The order of the low levels of BH₂⁵⁺ (isosceles triangle with apex angle 90°, R = 2 bohr)

Two electrons move in the continuum around fixed nuclei: B and H(2) are each a distance R from H(1), at an angle of 90°, where R = 2. In atomic units Ĥ = h₁ + h₂ + 1/r₁₂, with h = −∇²/2 − 5/r_B − 1/r_H(1) − 1/r_H(2). Energies omit the nuclear repulsion, 1/2 + 5/2 + 5/2.828 ≈ 4.768. The point group is Cs, with B at (0.64, 0, 0), H(1) at (−1.15, −0.89, 0) and H(2) at (−2.04, 0.89, 0). Levels are numbered 1¹A′, 2¹A′, … in each sector. How much of their order can be proved?

Bounds are rounded outwards (lower ones down, upper ones up). Gaps come from the printed numbers.

The states of h below −1.77 are counted by the eigenvalues above 1 of its Birman–Schwinger kernel. Expanding that in 1518 Sturmians, with a bound on the rest, shows that eigenvalue number 16 is at most 0.97, so there are only 15: 11×a′ + 4×a″. Gaussian orbitals |i⟩ approximate those, and 10×a′ + 4×a″ more allow for correlation. Bounds on their residuals prove h ≥ Σ eᵢ|i⟩⟨i| − 1.77(1 − P), where P projects on all 29. These are the main ones used below, with their radius about the centre of charge, their mean inverse distance from each kind of centre (which shows where they sit) and their e:

orbital | √⟨r²⟩ | ⟨1/r_B⟩ | ⟨1/r_H(1)⟩ | ⟨1/r_H(2)⟩ | e
1a′ | 0.725 | 5.00 | 0.50 | 0.35 | −13.357
2a′ | 1.05 | 1.15 | 0.80 | 0.45 | −4.283
3a′ | 1.22 | 1.25 | 0.49 | 0.37 | −3.968
1a″ | 1.22 | 1.26 | 0.49 | 0.35 | −3.950
4a′ | 1.6 | 1.28 | 0.39 | 0.30 | −3.806
5a′ | 1.8 | 0.67 | 1.05 | 0.70 | −2.938

Without repulsion a configuration has its bare energy, the sum of its e. A state with an electron outside P is only known to lie above −13.357 − 1.77 = −15.127, a ceiling on every bound from these orbitals. Bazley's projection restores part of the repulsion: by Cauchy–Schwarz, 1/r₁₂ is at least the operator that is (Q r₁₂ Q)⁻¹ on a set Q of configurations and 0 elsewhere, so that replacement lowers every level. Here Q holds all 841 products, and the true Ĥ in the same space gives upper bounds (15 s). Each gap is relative to the level's distance below the one-electron ion at −13.354.

level | leading configuration (uncertified) | its bare energy | lower | upper | gap
1¹A′ | (1a′)² 98% | −13.357 − 13.357 = −26.714 | −23.940 | −23.730 | 2.0%
1³A′ | 1a′ 2a′ 93% | −13.357 − 4.283 = −17.640 | −16.753 | −16.742 | 0.32%
2¹A′ | 1a′ 2a′ 90% | −13.357 − 4.283 = −17.640 | −16.675 | −16.649 | 0.79%
2³A′ | 1a′ 3a′ 94% | −13.357 − 3.968 = −17.325 | −16.289 | −16.273 | 0.55%
1³A″ | 1a′ 1a″ 96% | −13.357 − 3.950 = −17.307 | −16.256 | −16.240 | 0.55%
3¹A′ | 1a′ 3a′ 91% | −13.357 − 3.968 = −17.325 | −16.209 | −16.179 | 1.1%
3³A′ | 1a′ 4a′ 94% | −13.357 − 3.806 = −17.163 | −16.186 | −16.172 | 0.50%
1¹A″ | 1a′ 1a″ 93% | −13.357 − 3.950 = −17.307 | −16.171 | −16.140 | 1.1%
4¹A′ | 1a′ 4a′ 92% | −13.357 − 3.806 = −17.163 | −16.073 | −16.036 | 1.4%
4³A′ | 1a′ 5a′ 85% | −13.357 − 2.938 = −16.295 | −15.705 | −15.680 | 1.1%
5¹A′ | 1a′ 5a′ 76% | −13.357 − 2.938 = −16.295 | −15.658 | −15.620 | 1.7%

The same calculation puts every other level at −15.466 or above, so exactly 6·1 + 5·3 = 21 states lie lower, counting each level's spin and spatial degeneracy. The proved order is 1¹A′ < 1³A′ < 2¹A′ < 2³A′ < 1³A″ < {3¹A′, 3³A′} < 1¹A″ < 4¹A′ < 4³A′ < 5¹A′, with overlapping enclosures in braces. Repulsion puts 3³A′ below 1¹A″, although 1a′ 4a′ starts 0.144 above 1a′ 1a″.

Separate Temple–Lehmann bounds with correlated Gaussians narrow 1¹A′ to [−23.7393433, −23.7393302], 1³A′ to [−16.74609, −16.74411] and 1³A″ to [−16.244070, −16.243217].

Where one configuration makes up at least half of both a triplet and a singlet of the same symmetry, the best of these enclosures test Hund's rule. The means are those of the pure configuration in each spin:

configuration | levels | ⟨r₁₂⟩ | ⟨1/r₁₂⟩ | singlet − triplet | lower level
1a′ 2a′ | 1³A′, 2¹A′ | 1.24, 1.21 | 0.979, 1.14 | [0.06911, 0.09709] | triplet
1a′ 3a′ | 2³A′, 3¹A′ | 1.08, 1.02 | 1.13, 1.30 | [0.064, 0.110] | triplet
1a′ 1a″ | 1³A″, 1¹A″ | 1.07, 1.01 | 1.14, 1.31 | [0.072217, 0.104070] | triplet
1a′ 4a′ | 3³A′, 4¹A′ | 1.16, 1.12 | 1.04, 1.24 | [0.099, 0.150] | triplet
1a′ 5a′ | 4³A′, 5¹A′ | 2.13, 2.12 | 0.608, 0.671 | [0.022, 0.085] | triplet